Saturation field of competing exchange on a bond-depleted checkerboard lattice, J = (0.4, −1, 1)

Spins 1/2 sit on an infinite checkerboard lattice with 1/3 of its bonds removed. Its 2D cell has four sites (A, B1, B2, C), and B1(0,−1) is B1 shifted by (0,−1) cells. Each cell's eight bonds form three symmetry classes:
class 1, J₁ = 0.4: A–B1, A–B1(0,−1), A–B2, A–B2(−1,0) (making a connected net)
class 2, J₂ = −1: A–C, A–C(−1,−1) (making chains)
class 3, J₃ = 1: B1–B2, B1–B2(−1,1) (making chains)
H = Σ J Sᵢ·Sⱼ − h Σ Sᶻᵢ counts each bond once, with ħ = 1. Bound h*, the least h at which the fully polarized state is a ground state.

Bounds are rounded outwards (lower ones down, upper ones up), and a tiny safety margin can shift even round values. Gaps come from the printed bounds.

Let p₁, p₂, p₃ average the singlet projector Π = 1/4 − S·S by class, and n average ν = 1/2 − Sᶻ. A cell's energy exceeds the polarized state's by −1.6 p₁ + 2p₂ − 2p₃ + 4hn. Since 0 ≤ Πᵢⱼ ≤ νᵢ + νⱼ, and the antiferromagnetic couplings sum to 1.6 at A, 2.8 at B1 and 0 at C, h* ≤ 2.8.

Give a magnon, or one flipped spin, the amplitudes u = 0, 1, −1, 0 on A, B1, B2, C in every cell. A bond's Π is then (Δu)²/2, and by class Σ(Δu)² is 4 × 1² = 4, 0 and 2 × 2² = 8. So h* ≥ (0.4 × 4 + 8)/(2 × 2) = 12/5 = 2.4.

A search for compact bound states of two, three or four magnons found none that beats one magnon.

Spread the coefficients of −1.6 p₁ + 2p₂ − 2p₃ + 4hn over a cluster to make an operator W, perhaps with added terms whose weights cancel over equivalent places. If W ≥ 0, then summing its symmetry copies shows that no state lies below the polarized one, so h* ≤ h. Here is one of 12 clusters tried with tuned weights, the best trade-off of bound and simplicity in its size range:
I, a triangle with three of its eight neighbours: A, B1, B2, C, B1(1,−1), B2(−1,1)
The table has the best h at which a search by Newton's method certified each, to 0.001, with the number of free weights in brackets.
cluster | sites | equal weights | tuned weights | added pair terms | added three-site terms | gap relative to 2.400 | seconds
I | 6 | 2.992 | 2.401 (2) | 2.401 (4) | 2.401 (5) | 0.042% | 0.4

At h = 2.41, number the sites of I from 1 to 6 and share out these weights evenly:
Π, class 1, total −1.6: −1.6 over 1–2, 1–3
Π, class 2, total 2: 2 over 1–4
Π, class 3, total −2: −0.2 over 2–3; −1.8 over 2–6, 3–5
ν, A sites, total 2.41: 2.41 over 1
ν, B sites, total 4.82: 3 over 2, 3; 1.82 over 5, 6
ν, C sites, total 2.41: 2.41 over 4
With 1 to 6 flipped spins, W's lowest levels are 0.0050, 0.089, 1.8, 3.8, 6.4, 9.6. Interval Cholesky factorization proves W ≥ 0.0049 outside the polarized state, where it vanishes, so h* ≤ 2.41. The table's 2.401 comes from a separate certificate at that h, with the weights tuned to seven decimals.

The best upper bound is the table's entry for I with tuned weights, whose certificate isn't printed. So 2.400 ≤ h* ≤ 2.401. The two sides are only 0.001 apart.